Bosons with frustrated hopping on the breathing kagome lattice at filling 1

Each site of the infinite breathing kagome lattice (up and down triangles share corners) holds any number of bosons, n = b†b. A site has 2 up bonds and 2 down bonds.
H = Σ_up K_ij + ½ Σ_down K_ij + Σ u_i, with K_ij = b_i†b_j + h.c. and u = 3n(n − 1).
Bound e, the lowest energy per site at mean density ⟨n⟩ = 1.

Bounds and percentage ranges are rounded outwards (lower ends down, upper ends up). Gaps and other percentages come from the printed numbers.

Anderson's bound writes H as a sum of overlapping cluster Hamiltonians h, each at least its lowest level. Single bonds need no chemical potential here. Each h conserves N = Σ n, so small N can be diagonalized (levels at or near the minimum are rounded down, to certified floors). For the tail of large N, h is bounded by a sum of one-site floors, since ±K_ij ≤ n_i + n_j.
An up bond has h = K₁₂ + (1/3)(u₁ + u₂). On |0, 2⟩, |1, 1⟩, |2, 0⟩ it is [2, √2, 0; √2, 0, √2; 0, √2, 2]. For N = 0…2 the lowest levels are 0, −1, −1.2361. For whole n the floor is n² − 2n ≥ n − 2 on each end, so h ≥ N − 4, which is at least −1 from N = 3 on.
A down bond has 1/2 times the h of an up bond.
So e ≥ −1.2361 − 0.6181 ≥ −1.855.

For the star of bonds around a site, let h be 0.6u − 0.77n at the centre, plus the mean of 0.29u − 0.08n + K over its 2 up neighbours, plus the mean of 0.11u + 0.09n + 0.5K over its 2 down neighbours. For N = 0…10 the lowest levels are 0, −1.271, −1.765, −2.033, −2.155, −2.1609, −2.039, −1.794, −1.433, −0.952, −0.354. For whole n the floor is 1.8n² − 4.07n ≥ 0.6n − 2.87 on the centre, 0.435n² − 0.975n ≥ 0.6n − 1.41 on each of 2 tips and 0.165n² − 0.37n ≥ 0.6n − 1.425 on each of 2 tips, so h ≥ 0.6N − 8.54, which is at least −1.94 from N = 11 on. The stars add up to H with u replaced by u − 0.76n, so e ≥ 0.76 − 2.1609 ≥ −1.401.

Trial states bound e from above. The best Gutzwiller product of one-site states that was found has probabilities P(0), P(1), … ≈ 0.090, 0.821, 0.088, 0.001, <0.001, … with |⟨b⟩| = 0.67; its phases are optimized over a 3-site cell. From its unrounded amplitudes, on-site energy 0.55 and hopping −0.674 give e ≤ −0.124. Products of clusters of 2 sites, holding 1/3 of the up bonds and 1/6 of the down bonds, give −0.238. Those of 3 sites, holding all the up bonds, give −0.404.

In the table, a cluster's bonds first have equal weights within a class, each with its share of its ends. Then each u, n and bond gets its own weight. The chemical potential is optimized for every entry. Sectors up to the listed N are certified one by one. A star's rim is the bonds among its tips. An asterisk means that the tail's floor is reached, so a higher N could do better. Gaps from the reweighted bounds to −0.404 are relative to T = 0.632, the size of the hopping energy in the cluster product.
clusters | sites | N ≤ | states in the largest sector | e ≥ (equal) | e ≥ (reweighted) | gap | seconds
bonds | 2, 2 | 24 | 25 | −1.855 | −1.855 | 230% | 0.3
pairs of adjacent bonds of one class | 3, 3 | 6 | 28 | −1.608 | −1.588 | 187% | 0.2
triangles | 3, 3 | 6 | 28 | −0.746 | −0.746 | 54% | 0.09
stars | 5 | 11 | 1365 | −1.413 | −1.401 | 158% | 4
stars with their rims | 5 | 14 | 3060 | −0.674 | −0.620* | 34% | 25

For the stars with their rims, leaving the weights of n, of u or of the bonds unoptimized gives −0.650, −0.664 or −0.674. With all weights free, also making equivalent sites agree on every P(n) up to n = 4 gives −0.613. Thus −0.613 ≤ e ≤ −0.404, and the Gutzwiller bound is too high by 44% to 78% of T.

With the hopping scaled by s, using reweighted stars with their rims:
s | e ≥ | Gutzwiller e ≤ | its largest |⟨b⟩|
1/4 | −0.051 (limited by the tail) | 0.000 | 0
1/2 | −0.189 (limited by the tail) | 0.000 | 0
3/4 | −0.385 (limited by the tail) | −0.006 | 0.37
5/4 | −0.881 (limited by the tail) | −0.324 | 0.78
3/2 | −1.161 (limited by the tail) | −0.569 | 0.83
2 | −1.771 (limited by the tail) | −1.133 | 0.89
As e is concave in s, the true hopping energy at s = 1 is at least (−1.771 + 0.404)/1 = −1.367 and at most (−0.404 + 0.051)/0.75 < −0.470.